Twelve strictly correlated electrons in an exponential dot with a Gaussian core

In the continuous plane, twelve electrons have a density ρ that is the sum of a part ∝ exp(−r²), holding 2, and a part ∝ exp(−r), holding 10. Pairs at distance d repel with w = exp(−d/5)/d. V is the least mean repulsion of any plan, a joint distribution of the 12 positions with density ρ.

Bounds on V are rounded outwards (lower ones down, upper ones up), and percentages come from the printed numbers.

A first bound uses only ∫r²ρ = 2·1 + 10·6 = 62. As Σ_{i<j} d² = 12Σ|r_i|² − |Σr_i|², the mean d² of the 66 pairs is at most (2/11)·62 ≈ 11.3, and since w is falling and convex in d², V is at least 66 times w at that d²: V ≥ 10.0.

Upper bounds. The mean number N(r) within r is 1, 2, … at r = 0.422, 0.635, 0.827, 1.02, 1.22, 1.45, 1.71, 2.03, 2.44, 2.99, 3.89. Cut ρ into 2400 thin annuli of equal weight, deal them into 200 equally likely configurations, optimize each one's angles and rotate it at random. Placing electrons at N(r) = t, 1 + t, 2 + t, … for 0 < t < 1 gives V ≤ 21.6801, the zigzag t, 2 − t, 2 + t, 4 − t, 4 + t, … gives 21.5681, and annealing the deal gives 21.5251 (21 s).

Lower bounds. Suppose w ≥ g = u(r) + u(r′) + Σ_{l≤L} K_l(r, r′) cos lθ at all radii and mutual angles θ, where each kernel K_l is positive semidefinite. Summed over all pairs and self-pairs, its term is a sum of squared multipole moments, which average at least those of ρ (zero for l > 0). So V ≥ 11∫ρu + ½∬ρρK₀ − ½Σ∫ρK_l(r, r). A semidefinite program finds g in 20 radial splines, and interval arithmetic checks it everywhere, lowering it slightly where needed. Gaps to the best plan are relative to its repulsion:
L | unknowns | V ≥ | gap | time | g at r = r′ = 1.4
0 | 210 | 14.4248 | 33% | 4 s | 0.204
1 | 420 | 19.4607 | 9.6% | 8 s | 0.335 + 0.180 cos θ
2 | 630 | 20.9896 | 2.5% | 9 s | 0.412 + 0.290 cos θ + 0.081 cos 2θ
3 | 840 | 21.4349 | 0.42% | 9 s | 0.459 + 0.360 cos θ + 0.132 cos 2θ + 0.036 cos 3θ
4 | 1050 | 21.5181 | 0.033% | 13 s | 0.483 + 0.396 cos θ + 0.160 cos 2θ + 0.056 cos 3θ + 0.013 cos 4θ
6 | 1470 | 21.5193 | 0.027% | 31 s | 0.486 + 0.402 cos θ + 0.164 cos 2θ + 0.059 cos 3θ + 0.016 cos 4θ + 0.002 cos 5θ
Terms of g under 0.0005 in size are left out.

So 21.5193 ≤ V ≤ 21.5251. What follows is uncertified.

The bound's derivative approximates the Kantorovich potential v = δV/δρ; a trap −v would balance the repulsion. The last three columns are averages over the best plan, for an electron at r and for the count within r:
r | N(r) | ρ | v − v(5.8) | outward force | distance to nearest neighbour | count's variance
0.18 | 0.21 | 1.9 | 6.68 | 1.1 | 0.82 | 0.17
0.32 | 0.61 | 1.7 | 6.48 | 1.8 | 0.80 | 0.24
0.6 | 1.82 | 1.3 | 5.85 | 2.6 | 0.82 | 0.46
0.83 | 3.02 | 1.0 | 5.22 | 2.8 | 0.88 | 0.18
1.1 | 4.41 | 0.72 | 4.48 | 2.6 | 0.98 | 0.59
1.3 | 5.36 | 0.55 | 3.97 | 2.4 | 1.1 | 0.47
1.6 | 6.60 | 0.37 | 3.29 | 2.1 | 1.2 | 0.43
2 | 7.90 | 0.23 | 2.54 | 1.7 | 1.4 | 0.48
2.4 | 8.91 | 0.15 | 1.95 | 1.3 | 1.7 | 0.19
3.1 | 10.15 | 0.072 | 1.22 | 0.85 | 2.1 | 0.48
4.5 | 11.39 | 0.018 | 0.391 | 0.41 | 3.1 | 0.24
5.8 | 11.79 | 0.0048 | 0 | 0.22 | 4.2 | 0.16

How closely the rounded series for g follow w at r = r′ = 1.4 (rounded and not yet lowered, they can slightly exceed it):
θ | w | L = 1 | L = 2 | L = 4 | L = 6
15° | 2.543 | 0.509 | 0.762 | 1.050 | 1.067
30° | 1.194 | 0.491 | 0.704 | 0.899 | 0.906
45° | 0.753 | 0.462 | 0.617 | 0.710 | 0.711
60° | 0.540 | 0.425 | 0.517 | 0.539 | 0.539
75° | 0.417 | 0.382 | 0.417 | 0.414 | 0.416
90° | 0.340 | 0.335 | 0.331 | 0.336 | 0.338
105° | 0.289 | 0.288 | 0.267 | 0.288 | 0.288
120° | 0.254 | 0.245 | 0.227 | 0.255 | 0.253
150° | 0.215 | 0.179 | 0.201 | 0.214 | 0.214
180° | 0.204 | 0.155 | 0.203 | 0.204 | 0.203

Each program's dual is a relaxed pair distribution. In any plan 12 + 2⟨Σ_{i<j} cos lθ⟩ is a mean square, but these distributions need to keep it nonnegative only for l ≤ L:
l | L = 1 | L = 2 | L = 4 | L = 6 | plan
1 | 0.2 | 0.5 | 0.2 | 0.1 | 0.0007
2 | −111 | 0.4 | 1.9 | 2.1 | 2.4
3 | 41 | −92 | 0.2 | 0.2 | 0.004
4 | 118 | 57 | 10 | 11 | 12
5 | −31 | 11 | −6 | 0.7 | 0.01
6 | −69 | 78 | 51 | 49 | 44

Some of the plan's configurations, as radii and angles from the outermost, with their repulsion before rounding:
6.6 at 0°, 2.7 at 165°, 2.5 at 245°, 2.3 at 90°, 2.0 at 314°, 1.9 at 23°, 1.1 at 202°, 1.0 at 135°, 0.88 at 270°, 0.79 at 65°, 0.72 at 346°, 0.12 at 183°: repulsion 21.4
5.3 at 0°, 3.1 at 160°, 2.7 at 246°, 2.3 at 84°, 1.9 at 313°, 1.7 at 19°, 1.2 at 199°, 1.1 at 134°, 0.90 at 263°, 0.73 at 67°, 0.61 at 340°, 0.22 at 181°: repulsion 21.5
4.8 at 0°, 3.3 at 147°, 2.9 at 241°, 2.1 at 73°, 1.8 at 306°, 1.5 at 11°, 1.4 at 191°, 1.1 at 127°, 0.97 at 253°, 0.65 at 61°, 0.55 at 327°, 0.29 at 180°: repulsion 21.5
4.3 at 0°, 3.7 at 166°, 2.7 at 260°, 2.3 at 85°, 1.6 at 320°, 1.5 at 25°, 1.4 at 204°, 1.3 at 141°, 0.87 at 264°, 0.73 at 80°, 0.45 at 346°, 0.35 at 180°: repulsion 21.6
4.0 at 0°, 3.9 at 152°, 2.9 at 255°, 2.2 at 76°, 1.6 at 314°, 1.6 at 198°, 1.4 at 17°, 1.3 at 134°, 0.95 at 256°, 0.66 at 75°, 0.42 at 333°, 0.40 at 180°: repulsion 21.6